The hyperfine ground state of an organic radical with 16 nuclei

A spin 1/2, S₁, has H = Σ A S₁·I (model values, MHz) with 4 × ¹⁹F (I = 1/2, A = 60), 2 × ²H (I = 1, A = 50), 2 × ¹³C (I = 1/2, A = 20), 3 × ¹H (I = 1/2, A = 4), 3 × ¹H (I = 1/2, A = 3) and 2 × ²H (I = 1, A = −6). Bound the lowest energy E₀.

Bounds are rounded outwards (lower ones down, upper ones up), term by term in the sums for δ. Errors come from the printed bounds.

E₀ is at least the sum of the minima of H's parts, and for spins a ≤ b a dot product lies between −a(b+1) and ab. Nucleus by nucleus, E₀ ≥ −4×60×(1/2)×(1/2 + 1) − 2×50×(1/2)×(1 + 1) − 2×20×(1/2)×(1/2 + 1) − 3×4×(1/2)×(1/2 + 1) − 3×3×(1/2)×(1/2 + 1) − 2×6×(1/2)×1 = −331.75.

Call the groups' total spins S₂ to S₇. A star of bonds has no sign problem, so by Perron–Frobenius the ground state has each at its largest size, K = 4×1/2 = 2 for S₂, 2×1 = 2 for S₃, 2×1/2 = 1 for S₄, 3×1/2 = 3/2 for S₅, 3×1/2 = 3/2 for S₆ and 2×1 = 2 for S₇. Lieb–Mattis gives its total spin, S = |2 + 2 + 1 + 3/2 + 3/2 − 2 − 1/2| = 11/2. The collinear state gives E₀ ≤ −(1/2)×(60×2 + 50×2 + 20×1 + 4×3/2 + 3×3/2 + 6×2) = −131.25, and group by group E₀ ≥ −60×(1/2)×(2 + 1) − 50×(1/2)×(2 + 1) − 20×(1/2)×(1 + 1) − 4×(1/2)×(3/2 + 1) − 3×(1/2)×(3/2 + 1) − 6×(1/2)×2 = −199.75.

Slice the couplings into nested layers, each with one coupling to a sum of spins S(…):
  10 S₁·S₂ ≥ −10×(1/2)×(2 + 1) = −15
  30 S₁·S(2,3) ≥ −30×(1/2)×(4 + 1) = −75
  16 S₁·S(2,3,4) ≥ −16×(1/2)×(5 + 1) = −48
  S₁·S(2,3,4,5) ≥ −1×(1/2)×(13/2 + 1) = −3.75
  3 S₁·S(2…6) ≥ −3×(1/2)×(8 + 1) = −13.5
  −6 S₁·S₇ ≥ −6×(1/2)×2 = −6
So E₀ ≥ −161.25.

The negative couplings give at least −6, and the positive ones can be treated better. For spin 1/2 and A > 0 the ground state has every group up and the central spin down, mixed with single flip-flops. Its energy is −ΣAK/2 − δ, where the secular equation reads δ = Σ A²K/(2ΣAK + 2δ − A). Here 2ΣAK = 501 and A²K = 60²×2 = 7200, 50²×2 = 5000, 20²×1 = 400, 4²×3/2 = 24, 3²×3/2 = 13.5. The right side falls with δ, so upper and lower bounds alternate, starting from half the largest A:
  δ ≤ 30 gives δ ≥ 7200/501 + 5000/511 + 400/541 + 24/557 + 13.5/558 ≥ 14.37 + 9.78 + 0.73 + 0.04 + 0.02 = 24.94
  δ ≥ 24.94 gives δ ≤ 7200/490.88 + 5000/500.88 + 400/530.88 + 24/546.88 + 13.5/547.88 ≤ 14.67 + 9.99 + 0.76 + 0.05 + 0.03 = 25.5
  δ ≤ 25.5 gives δ ≥ 7200/492 + 5000/502 + 400/532 + 24/548 + 13.5/549 ≥ 14.634 + 9.96 + 0.751 + 0.043 + 0.024 = 25.412
  δ ≥ 25.412 gives δ ≤ 7200/491.824 + 5000/501.824 + 400/531.824 + 24/547.824 + 13.5/548.824 ≤ 14.64 + 9.964 + 0.753 + 0.044 + 0.025 = 25.426
So E₀ ≥ −6 − (501/4 + 25.426) = −156.676.

From above, couple spins of sizes a and b to c (a ⊗ b → c), step by step. In a coupled state Sᵢ acts as gᵢS(X) (projection theorem), with g = 1 at first. Joining X to Y adds the energy G times the product S(X)·S(Y), where G = Σ A gᵢgⱼ over the bonds between them:
  Align S(2,3) to 4: g = 1/2.
  Align S(4,5) to 5/2: g = 2/5 for spin 1 and 3/5 for spin 3/2.
  S₁ with S(2,3), 1/2 ⊗ 4 → 7/2: product (15.75 − 0.75 − 20)/2 = −2.5, G = 60×(1/2) + 50×(1/2) = 55, energy −137.5; g scales by (0.75 − 2.5)/15.75 = −1/9 and 10/9.
  S(1,2,3) with S(4,5), 7/2 ⊗ 5/2 → 6: product (42 − 15.75 − 8.75)/2 = 8.75, G = 20×(−1/9)×(2/5) + 4×(−1/9)×(3/5) = −52/45, energy −91/9; g scales by (15.75 + 8.75)/42 = 7/12 and 5/12.
  S(1…5) with S₇, 6 ⊗ 2 → 4: product (20 − 42 − 6)/2 = −14, G = −6×(−7/108) = 7/18, energy −49/9; g scales by (42 − 14)/20 = 7/5 and −2/5.
  S(1…5,7) with S₆, 4 ⊗ 3/2 → 11/2: product (35.75 − 20 − 3.75)/2 = 6, G = 3×(−49/540) = −49/180, energy −49/30.
So E₀ ≤ −137.5 − 91/9 − 49/9 − 49/30 = −6961/45, with S = 11/2.

Diagonalizing 334 states certifies −156.39 ≤ E₀ ≤ −156.38 MHz. Measured from the upper end, and relative to the 25.13 that it gains below the collinear state, the errors are 698% for nuclei, 173% for groups, 19% for layers, 1.2% for δ and 6.7% for the coupled state. At total Sᶻ = 11/2, ⟨Sᶻ⟩ ≈ −0.382 for S₁, 1.810 for S₂, 1.829 for S₃, 0.942 for S₄, 1.473 for S₅, 1.481 for S₆ and −1.652 for S₇, which add up to it apart from rounding.